Six-state clock model on the compressed body-centred tetragonal lattice, with J₁, J₂, J₃ and J₄

The infinite compressed body-centred tetragonal lattice consists of the integer points (x, y, z) with all three coordinates even or all odd, with metric R² = 2x² + 2y² + z². Each site has an angle φ that is a multiple of 60°, and H = Σ 2J cos(φᵢ − φⱼ), counting each pair once, with couplings labelled by symmetry class.

class | R² | example | pairs per site
1 | 4 | (0,0,0) to (0,0,2) | 1
2 | 5 | (0,0,0) to (1,1,1) | 4
3 | 8 | (0,0,0) to (2,0,0) | 2
4 | 12 | (0,0,0) to (2,0,2) | 4

Bound the ground-state energy per site, E₀, for (J₁, J₂, J₃, J₄) = (−8, 6, 3, 1), (3, −3, 1, −1), (3, −2, −1, 1) and (4, 2, 3, −3).

With spatial averages C = ⟨2cos(φᵢ − φⱼ)⟩, the energy per site is E = J₁C₁ + 4J₂C₂ + 2J₃C₃ + 4J₄C₄. An inequality that holds in every state of a small cluster can be averaged over all the cluster's symmetry images. That makes it a linear constraint on these moments in any configuration, periodic or not. Below, a, b, c, … are the values on a cluster's sites, in order, and brackets give the classes of their pairs. Each step adds a constraint that the last optimum violates, and minimizes E again. The steps were picked from a wider search, with the final certificate known.

For (−8, 6, 3, 1), E = −8C₁ + 24C₂ + 6C₃ + 4C₄. Term by term, E ≥ −84 at the moments (C₁, C₂, C₃, C₄) = (2, −2, −2, −2).
On the triangle a (0,0,0), b (2,0,0), c (1,1,1) [ac, bc in class 2; ab in 3], with [ab] for 2cos(a − b), 2[ab] + 3[ac] + 3[bc] ≥ −8 in all 6³ states, so L₁ = 4 + 3C₂ + C₃ ≥ 0. It was −4 at the last optimum; now linear programming gives E ≥ −60 at (2, −2, 2, −2).
On the right triangle a (0,0,0), b (2,0,0), c (0,0,2) [ac in 1; ab in 3; bc in 4], −[ab] − 2[ac] + [bc] ≥ −4 in all 6³ states, so L₂ = 4 − 2C₁ − C₃ + C₄ ≥ 0. It was −4; now E ≥ −52 at (2, −2/3, −2, −2).
On (0,0,0), (1,1,1), (2,0,2) [ab, bc in 2; ac in 4], [ab] + 2[ac] + [bc] ≥ −4 in all 6³ states, so L₃ = 2 + C₂ + C₄ ≥ 0. It was −2/3; now E ≥ −50 at (2, −1, −1, −1).
On the tetrahedron a (0,0,0), b (2,0,0), c (1,−1,1), d (1,1,1) [ac, ad, bc, bd in 2; ab, cd in 3], [ab] + [ac] + [ad] + [bc] + [bd] + [cd] ≥ −4 in all 6⁴ states, so L₄ = 2 + 2C₂ + C₃ ≥ 0. It was −1; now E ≥ −44 at (2, −2, 2, 2).
The certificate is E + 44 = 4L₂ + 10L₄ + 4(2 + C₂), in which no term is negative. From above, a search of periodic cells suggests φ = 300° where x ≡ 0 mod 2; otherwise φ = 120° (2-site cell). Per cell 2cos(φᵢ − φⱼ) sums to 4 over 2, −16 over 8, 8 over 4 and 16 over 8 pairs, which matches the optimum, so E₀ = −44.
Relative to the ordering energy (a uniformly random configuration’s energy minus this one’s), 44, the gap went 91%, 36%, 18%, 14%, 0, and dropping one constraint reopens it to 18% (L₂) or 14% (L₄). For general couplings the multipliers are 4J₄ on L₂, 2J₃ + 4J₄ on L₄, −J₁ − 8J₄ on (2 − C₁) and 4J₂ − 4J₃ − 8J₄ on (2 + C₂). Varying J₄ alone, the proof holds for 0 ≤ J₄ ≤ 1.

For (3, −3, 1, −1), E = 3C₁ − 12C₂ + 2C₃ − 4C₄. With L₁ to L₄, E ≥ −42 at (−2, 2, −2, 2).
On (0,0,0), (1,1,1), (0,0,2) [ac in 1; ab, bc in 2], −3[ab] + 2[ac] − 3[bc] ≥ −8 in all 6³ states, so L₅ = 4 + C₁ − 3C₂ ≥ 0. It was −4; now E ≥ −30 at (2, 2, −2, 2).
On the sites of L₁, 2[ab] − [ac] − [bc] ≥ −4 in all 6³ states, so L₆ = 2 − C₂ + C₃ ≥ 0. It was −2; now E ≥ −26 at (2, 2, 0, 2).
On the sites of L₁, 2[ab] − 3[ac] − 3[bc] ≥ −8 in all 6³ states, so L₇ = 4 − 3C₂ + C₃ ≥ 0. It was −2; now E ≥ −25 at (−1, 1, −1, 2).
On the sites of L₄, [ab] − [ac] − [ad] − [bc] − [bd] + [cd] ≥ −4 in all 6⁴ states, so L₈ = 2 − 2C₂ + C₃ ≥ 0. It was −1; now E ≥ −70/3 at (−2, 2/3, −2/3, 2).
On the sites of L₂, −[ab] + [ac] − 2[bc] ≥ −4 in all 6³ states, so L₉ = 4 + C₁ − C₃ − 2C₄ ≥ 0. It was −4/3; now E ≥ −22 at (2, 2, 2, 2).
The certificate is E + 22 = 2L₅ + 3L₈ + L₉ + 2(2 − C₄). Take φ = 0° everywhere. Per cell 2cos(φᵢ − φⱼ) sums to 2 over 1, 8 over 4, 4 over 2 and 8 over 4 pairs, which matches the optimum, so E₀ = −22.
Relative to the ordering energy, 22, the gap went 91%, 36%, 18%, 14%, 6.1%, 0, and dropping one constraint reopens it to 18% (L₅), 14% (L₈) or 6.1% (L₉). As C₂ = 2 − L₅ + L₈ + L₉ − 2(2 − C₄), and C₂ ≤ 2 always, any configuration within ε of E₀ has 2 − ε ≤ C₂ ≤ 2.

For (3, −2, −1, 1), E = 3C₁ − 8C₂ − 2C₃ + 4C₄. With L₁ to L₉, E ≥ −70/3 at (−2, 2/3, 2, −2).
On the sites of L₃, −[ab] + 2[ac] − [bc] ≥ −4 in all 6³ states, so L₁₀ = 2 − C₂ + C₄ ≥ 0. It was −2/3; now E ≥ −62/3 at (−2, 2/3, 2, −4/3).
On the sites of L₅, −[ab] + 2[ac] − [bc] ≥ −4 in all 6³ states, so L₁₁ = 2 + C₁ − C₂ ≥ 0. It was −2/3; now E ≥ −19 at (−1, 1, 2, −1).
The certificate is E + 19 = (1/2)L₅ + 4L₁₀ + (5/2)L₁₁ + 2(2 − C₃). Take φ = 300° where z ≡ 0 mod 6; φ = 240° for 5; φ = 180° for 4; φ = 120° for 3; φ = 60° for 2; otherwise φ = 0° (6-site cell). Per cell 2cos(φᵢ − φⱼ) sums to −6 over 6, 24 over 24, 24 over 12 and −24 over 24 pairs, which matches the optimum, so E₀ = −19.
Relative to the ordering energy, 19, the gap went 23%, 8.8%, 0, and dropping one constraint reopens it to 5.3% (L₅), 21% (L₁₀) or 8.8% (L₁₁). The simpler choice of φ = 300° where z ≡ 0, 1 mod 4; otherwise φ = 120° (4-site cell) has moments (−2, 0, 2, −2), so the certificate's nonzero term is L₅ = 2, and it lies (1/2)·2 = 1 above the lower bound.

For (4, 2, 3, −3), E = 4C₁ + 8C₂ + 6C₃ − 12C₄. With L₁ to L₁₁, E ≥ −44 at (−2, 0, −2, 2).
The certificate is E + 44 = 4L₄ + 4(2 + C₁) + 2(2 + C₃) + 12(2 − C₄). Take φ = 240° where x + y + z ≡ 0, 1 mod 4; otherwise φ = 60° (4-site cell). Per cell 2cos(φᵢ − φⱼ) sums to −8 over 4, 0 over 16, −16 over 8 and 32 over 16 pairs, which matches the optimum, so E₀ = −44.
Relative to the ordering energy, 44, dropping one constraint reopens the gap to 12% (L₄). For general couplings the multipliers are 2J₂ on L₄, J₁ on (2 + C₁), 2J₃ − 2J₂ on (2 + C₃) and −4J₄ on (2 − C₄). Varying J₂ alone, the proof holds for 0 ≤ J₂ ≤ 3.

The searches whose results were kept took 0.2 s.